The anatomy of a DQG certificate for isoxazole (C₃H₃NO), (10e, 10o)

The model geometry is planar Cs, with these bond lengths in Å: C1–C2 1.41; C1–C3 1.36; C2–N 1.30; N–O 1.35; C3–O 1.33; C1–H1 1.07; C2–H2 1.07; C3–H3 1.07. Angles: C3–C1–C2 103°, N–C2–C1 111°, H1–C1–C2 128°, H2–C2–C1 129°, H3–C3–C1 133°. H is the Coulomb Hamiltonian of 10 electrons in the 10 natural orbitals of a ¹A′ CASSCF/cc-pVDZ solution, with 13 inner orbitals (12 a′, 1 a″) kept full. This finite model is defined by its integrals in double precision, and its lower bounds say nothing about the continuum.

Orbitals (Cs labels; main atomic weights):
1 (a′): σ(C1–C2, C2–N); C1 2p 23%, C2 2p 23%, C2 2s 23%
2 (a′): σ(C1–H1); H1 1s 40%, C1 2p 36%
3 (a′): σ(C1–C2, C2–N); C2 2p 39%, N 2p 36%
4 (a″): π(C–C, C–N); C1 2p 40%, C2 2p 36%
5 (a″): π(C2–N, C1–C3); N 2p 44%, C3 2p 27%
6 (a″): π*(C–N, N–O, C–O, C–C); N 2p 32%, C3 2p 29%, C2 2p 21%
7 (a″): π*(C–C, C–N); C1 2p 40%, C2 2p 30%
8 (a′): σ*(C–C, C–N, C–H); C2 2s 28%, N 2p 17%, C1 2s 13%
9 (a′): σ*(C–C, C–N, C–H); C2 2p 30%, H1 1s 20%, C1 2s 17%
10 (a′): σ*(C1–C2, C1–H1); C1 2p 41%, H1 1s 22%, C2 2p 20%

The determinant Φ with occupations |2222200000⟩ lies at −244.6045 hartree. E is H's lowest singlet eigenvalue, in millihartree (mEh) from there, and −E will be called the correlation energy. Which spin and symmetry blocks of the D, Q and G conditions carry the lower bound, and which squares hold its slack?

Energy bounds are rounded outwards (lower ones down, upper ones up). The gaps and percentages that follow come from the printed numbers, except the channels' shares in Φ and Ψ, which are rounded to add up to 100%.

⟨H⟩ is linear in the one- and two-electron density matrices (the moments), so its minimum under conditions that every state obeys is a lower bound, here certified in interval arithmetic. The minimizing moments are called the optimum. With annihilators a, occupations n = a†a and their total N, ⟨B†B⟩ ≥ 0 for any linear combination B of monomials aa (D), a†a† (Q) or a†a (G). The moments are spin-invariant, and obey the sum rules ⟨X(N − 10)⟩ = ⟨XS_z⟩ = 0 for X = 1 or a†a. So the 10 electrons form 15 singlet and 30 triplet pairs, as do the 10 holes. The singlet operators are P(p,q) = (a_p↑a_q↓ + a_q↑a_p↓)/√2, P(p,p) = a_p↑a_p↓ and C(p,q) = (a†_p↑a_q↑ + a†_p↓a_q↓)/√2, and the triplets are represented by R(p,q) = a_p↑a_q↑ and M(p,q) = a†_p↑a_q↓. Each condition thus splits into a singlet and a triplet channel, which are matrices with a row for each operator.

Full CI (9,772 ¹A′ functions) gives a state Ψ with the leading weights |2222200000⟩ 0.906, |2222020000⟩ 0.022, |2221111000⟩ 0.020, |2220202000⟩ 0.0059, |2220220000⟩ 0.0030, |2222002000⟩ 0.0028 and occupations 1.984, 1.981, 1.977, 1.947, 1.917, 0.083, 0.054, 0.023, 0.019, 0.015. Ψ proves E ≤ −132.2 and is numerically exact, so a lower bound's gap to that is its own slack. DQG gives E ≥ −154.1 in 3.2 s, a gap of 21.9 mEh, or 17% of the correlation energy.

The multipliers found write H − L = Σ w B†B, with L the bound and w ≥ 0 in mEh, up to the sum rules and the spin average. So in Φ the squares add up to −L = 154.1 mEh. These are the largest, with the leading terms of each normalized B (all such details are uncertified).
block | terms of B that annihilate Φ | its other terms | w | ⟨B†B⟩ in Φ | product
G singlet A′ | 0.49 C(3,9) − 0.45 C(1,8) − 0.37 C(3,8) + … | −0.13 C(1,1) + 0.10 C(5,5) + 0.10 C(2,2) + 0.08 C(6,4) + 0.08 C(6,5) + … | 1413 | 0.033 | 46.6
G singlet A′ | 0.34 C(8,9) + 0.28 C(3,8) + 0.24 C(9,8) + … | 0.31 C(2,2) − 0.18 C(3,3) − 0.10 C(5,5) + 0.05 C(7,4) + … | 1875 | 0.012 | 22.5
G singlet A′ | 0.55 C(2,9) + 0.47 C(2,10) + 0.34 C(2,8) + … | −0.22 C(2,2) + 0.13 C(1,1) + 0.08 C(3,3) + 0.06 C(9,2) + 0.05 C(7,4) + … | 949 | 0.015 | 14.2
G triplet A′ | 0.43 M(1,8) − 0.35 M(3,9) + 0.33 M(3,8) + … | 0.05 M(6,5) + 0.05 M(7,4) − 0.05 M(8,1) + 0.03 M(9,3) − 0.03 M(10,3) + … | 637 | 0.012 | 7.64
That is 59% of the sum.

In Ψ they add up to the gap, and the bound would be exact if every B annihilated Ψ. These are the largest there.
block | terms of B that annihilate Φ | its other terms | w | ⟨B†B⟩ in Ψ | product
G singlet A′ | 0.34 C(8,9) + 0.28 C(3,8) + 0.24 C(9,8) + … | 0.31 C(2,2) − 0.18 C(3,3) − 0.10 C(5,5) + 0.05 C(7,4) + … | 1875 | 0.00082 | 1.54
G singlet A″ | 0.36 C(4,8) − 0.36 C(1,6) + 0.35 C(5,8) + … | −0.03 C(6,1) + 0.02 C(6,3) + 0.02 C(8,4) − 0.02 C(7,2) − 0.02 C(7,1) + … | 402 | 0.0025 | 1.01
G singlet A″ | 0.35 C(2,7) + 0.34 C(4,8) − 0.33 C(1,7) + … | 0.05 C(7,2) + 0.02 C(9,4) + 0.02 C(6,1) + 0.02 C(8,4) − 0.02 C(7,1) + … | 263 | 0.0039 | 1.03
G singlet A′ | 0.49 C(3,9) − 0.45 C(1,8) − 0.37 C(3,8) + … | −0.13 C(1,1) + 0.10 C(5,5) + 0.10 C(2,2) + 0.08 C(6,4) + 0.08 C(6,5) + … | 1413 | 0.00069 | 0.975
That is 21% of the sum.

Each channel's share of those two sums, over all its squares before rounding, and the bound without it:
channel | rows | in Φ | in Ψ | E ≥ without it | factor on the gap
D singlet | 55 | 8% | 5% | −158.4 | ×1.20
D triplet | 45 | < 1% | 6% | −155.0 | ×1.04
Q singlet | 55 | 7% | 6% | −158.2 | ×1.19
Q triplet | 45 | < 1% | 4% | −154.4 | ×1.01
G singlet | 100 | 68% | 60% | −1467 | ×60.9
G triplet | 100 | 17% | 19% | −172.1 | ×1.82

Without the G singlet, the optimum violates G, for example on orbitals 4 [π(C–C, C–N)], 5 [π(C2–N, C1–C3)], 6 [π*(C–N, N–O, C–O, C–C)] and 7 [π*(C–C, C–N)]. Take B₁ = a†₅↑a₄↑ and B₂ = a†₆↑a₇↑.
rounded mean of | Ψ | optimum
B₁†B₁ = n₄↑(1−n₅↑) = n₄↑ − n₄↑n₅↑ | 0.040 | 0.135
B₂†B₂ = (1−n₆↑)n₇↑ = n₇↑ − n₆↑n₇↑ | 0.025 | 0.031
B₁†B₂ = a†₄↑a₅↑a†₆↑a₇↑ = a†₄↑a†₆↑a₇↑a₅↑ | −0.012 | −0.250
In the last column the cross term's size exceeds the Cauchy–Schwarz limit √(0.135×0.031) = 0.065. For B = B₁ + B₂, ⟨B†B⟩ = 0.135 + 0.031 − 2×0.250 = −0.334, against 0.041 in Ψ.

Without the G triplet, the optimum violates G, for example on orbitals 4 [π(C–C, C–N)], 5 [π(C2–N, C1–C3)], 6 [π*(C–N, N–O, C–O, C–C)] and 7 [π*(C–C, C–N)]. Take B₁ = a†₇↑a₄↓, B₂ = a†₆↑a₅↓ and B₃ = a†₅↑a₆↓.
rounded mean of | Ψ | optimum
B₁†B₁ = n₄↓(1−n₇↑) = n₄↓ − n₄↓n₇↑ | 0.961 | 0.957
B₂†B₂ = n₅↓(1−n₆↑) = n₅↓ − n₅↓n₆↑ | 0.947 | 0.953
B₃†B₃ = (1−n₅↑)n₆↓ = n₆↓ − n₅↑n₆↓ | 0.031 | 0.036
B₁†B₂ = a†₄↓a₇↑a†₆↑a₅↓ = −a†₄↓a†₆↑a₇↑a₅↓ | 0.019 | 0.004
B₁†B₃ = a†₄↓a₇↑a†₅↑a₆↓ = −a†₄↓a†₅↑a₇↑a₆↓ | 0.082 | 0.117
B₂†B₃ = a†₅↓a₆↑a†₅↑a₆↓ = −a†₅↑a†₅↓a₆↓a₆↑ | 0.147 | 0.185
For B = B₁ + B₂ − 6B₃, the last column gives ⟨B†B⟩ = 0.957 + 0.953 + 36×0.036 + 2×0.004 − 12×0.117 − 12×0.185 = −0.410, against 0.314 in Ψ.

Without the D singlet, the optimum violates D, for example on orbitals 5 [π(C2–N, C1–C3)], 6 [π*(C–N, N–O, C–O, C–C)] and 7 [π*(C–C, C–N)]. Take B₁ = a₅↓a₅↑, B₂ = a₆↓a₆↑ and B₃ = a₇↓a₇↑.
rounded mean of | Ψ | optimum
B₁†B₁ = n₅↑n₅↓ | 0.943 | 0.945
B₂†B₂ = n₆↑n₆↓ | 0.027 | 0.030
B₃†B₃ = n₇↑n₇↓ | 0.011 | 0.013
B₁†B₂ = a†₅↑a†₅↓a₆↓a₆↑ | −0.147 | −0.173
B₁†B₃ = a†₅↑a†₅↓a₇↓a₇↑ | −0.054 | −0.076
B₂†B₃ = a†₆↑a†₆↓a₇↓a₇↑ | 0.012 | 0.002
For B = B₁ + 4B₂ + 3B₃, the last column gives ⟨B†B⟩ = 0.945 + 16×0.030 + 9×0.013 − 8×0.173 − 6×0.076 + 24×0.002 = −0.250, against 0.262 in Ψ.

Without the Q singlet, the optimum violates Q, for example on orbitals 1 [σ(C1–C2, C2–N)], 5 [π(C2–N, C1–C3)] and 6 [π*(C–N, N–O, C–O, C–C)]. Take B₁ = a†₆↑a†₆↓, B₂ = a†₅↑a†₅↓ and B₃ = a†₁↑a†₁↓.
rounded mean of | Ψ | optimum
B₁†B₁ = (1−n₆↑)(1−n₆↓) = 1 − n₆↑ − n₆↓ + n₆↑n₆↓ | 0.944 | 0.946
B₂†B₂ = (1−n₅↑)(1−n₅↓) = 1 − n₅↑ − n₅↓ + n₅↑n₅↓ | 0.027 | 0.029
B₃†B₃ = (1−n₁↑)(1−n₁↓) = 1 − n₁↑ − n₁↓ + n₁↑n₁↓ | 0.003 | 0.002
B₁†B₂ = a₆↓a₆↑a†₅↑a†₅↓ = a†₅↑a†₅↓a₆↓a₆↑ | −0.147 | −0.168
B₁†B₃ = a₆↓a₆↑a†₁↑a†₁↓ = a†₁↑a†₁↓a₆↓a₆↑ | −0.008 | −0.046
B₂†B₃ = a₅↓a₅↑a†₁↑a†₁↓ = a†₁↑a†₁↓a₅↓a₅↑ | 0.002 | −0.005
For B = B₁ + 4B₂ + 4B₃, the last column gives ⟨B†B⟩ = 0.946 + 16×0.029 + 16×0.002 − 8×0.168 − 8×0.046 − 32×0.005 = −0.430, against 0.248 in Ψ.

Without the D triplet, the optimum violates D, for example on orbitals 1, 3 [σ(C1–C2, C2–N)], 9 [σ*(C–C, C–N, C–H)] and 10 [σ*(C1–C2, C1–H1)]. Take B₁ = a₁₀↑a₁↑, B₂ = a₁₀↑a₃↑ and B₃ = a₉↑a₃↑.
rounded mean of | Ψ | optimum
B₁†B₁ = n₁↑n₁₀↑ | 0.00564 | 0.00494
B₂†B₂ = n₃↑n₁₀↑ | 0.00485 | 0.00392
B₃†B₃ = n₃↑n₉↑ | 0.00517 | 0.00296
B₁†B₂ = n₁₀↑a†₁↑a₃↑ | 0.00213 | 0.00218
B₁†B₃ = a†₁↑a†₁₀↑a₉↑a₃↑ | −0.00086 | −0.00155
B₂†B₃ = n₃↑a†₁₀↑a₉↑ | 0.00186 | 0.00236
For B = 2B₁ − 3B₂ + 3B₃, the last column gives ⟨B†B⟩ = 4×0.00494 + 9×0.00392 + 9×0.00296 − 12×0.00218 − 12×0.00155 − 18×0.00236 = −0.00556, against 0.04338 in Ψ.

Dropping a single symmetry block of G gives these lower bounds, and factors on the gap.
symmetry | rows | singlet | triplet
A′ | 52 | −1431 (×59.3) | −171.5 (×1.79)
A″ | 48 | −164.8 (×1.49) | −154.4 (×1.01)